Two-photon Rabi model with a Kerr term: can a converged truncation be trusted?

A doublet (σz = ±1, σ₊ = σ₋† = |↑⟩⟨↓|) couples to an untruncated oscillator a. In units of a's quantum,
H = a†a + 4σz + 0.0002a†²a² + 0.55(a² + a†²)(σ₊ + σ₋).
Among the states that H connects to |1,↓⟩ (one quantum), the lowest level seems to settle when a few are kept. Is that plateau the sector's ground energy?

Bounds are rounded outwards (lower ones down, upper ones up). Gaps and percentages come from the printed numbers.

a²σ₊ annihilates |1,↓⟩, and a†²σ₊ and a†²σ₋ alternately generate |1,↓⟩, |3,↑⟩, |5,↓⟩, |7,↑⟩, |9,↓⟩, …. In this chain d(n) = ⟨n|H|n⟩ and β(n) = ⟨n−1|H|n⟩², counting sites from 0.
|4j+1,↓⟩: d(2j) = (4j+1) − 4 + 0.0002(4j+1)(4j) = 0.0032j² + 4.0008j − 3, β(2j) = 0.3025(4j+1)(4j).
|4j+3,↑⟩: d(2j+1) = (4j+3) + 4 + 0.0002(4j+3)(4j+2) = 0.0032j² + 4.004j + 7.0012, β(2j+1) = 0.3025(4j+3)(4j+2).
Thus d = −3, 7.0012, 1.004, 11.0084, 5.0144, 15.022, 9.0312, 19.042, … and β = 0, 1.815, 6.05, 12.705, 21.78, 33.275, 47.19, 63.525, ….

Cut after sites 1, 2, 3, 4, 6 and 8, the chain gives the upper bounds −3.17829, −3.20692, −3.21610, −3.21907, −3.22082 and −3.22121.

Further along, a flat wave of alternating sign has about this energy:
n | (d(n) + d(n+1))/2 | β(n+1) | β(n+2) | mean d minus both √β
2 | 6.0062 | 12.705 | 21.78 | −2.23
4 | 10.0182 | 33.275 | 47.19 | −2.62
10 | 22.0926 | 153.065 | 181.5 | −3.75
20 | 42.3446 | 546.315 | 598.95 | −5.50
40 | 83.3286 | 2058.815 | 2159.85 | −8.52
100 | 210.1206 | 12404.315 | 12650.55 | −13.7
200 | 434.2406 | 49006.815 | 49495.05 | −9.61
400 | 930.4806 | 194811.815 | 195784.05 | 46.6

For any weight q > 0, a link can lower the energy by at most qψ(n)² + (β/q)ψ(n−1)², by a completed square. So H ≥ diag R, with R(n) = d(n) − q(n) − β(n+1)/q(n+1) and q(0) = 0. The weights q(2j) = 0.55(4j+1) and q(2j+1) = 0.55(4j+3) give, for n ≥ 1,
R(2j) = 0.0032j² + 4.0008j − 3 − 0.55(4j+1) − 0.55(4j+2) = 0.0032j² − 0.3992j − 4.65,
R(2j+1) = 0.0032j² + 4.004j + 7.0012 − 0.55(4j+3) − 0.55(4j+4) = 0.0032j² − 0.396j + 3.1512.
So the lowest energy is E ≥ R(124) = −17.0996.

Now keep up to 199 sites exact. Positive Schur pivots on those sites prove each lower bound. With S = d(0) − E ≈ 9.80:
last site kept | lower (pivots) | upper (chain cut there) | gap/S | time
24 | −17.1 (tail) | −3.3 | 1.4 | 6 ms
47 | −17.1 (tail) | −6.3 | 1.1 | 8 ms
79 | −17.10 (tail) | −9.60 | 0.77 | 10 ms
116 | −17.10 (tail) | −11.92 | 0.53 | 10 ms
156 | −16.22 (tail) | −12.75 | 0.35 | 20 ms
198 | −12.798499 | −12.798468 | 3.2e-6 | 20 ms
(tail): set by the least R further out.

So the plateau is misleading: E lies at least 9.57 below −3.22121. The last trial state peaks on site 122, |245,↓⟩, with ⟨a†a⟩ ≈ 249 and ⟨σz⟩ ≈ −0.015, where the chain cut after site 8 has ⟨a†a⟩ ≈ 1.15 and ⟨σz⟩ ≈ −0.944 (uncertified). The first bound is short by 44% of S.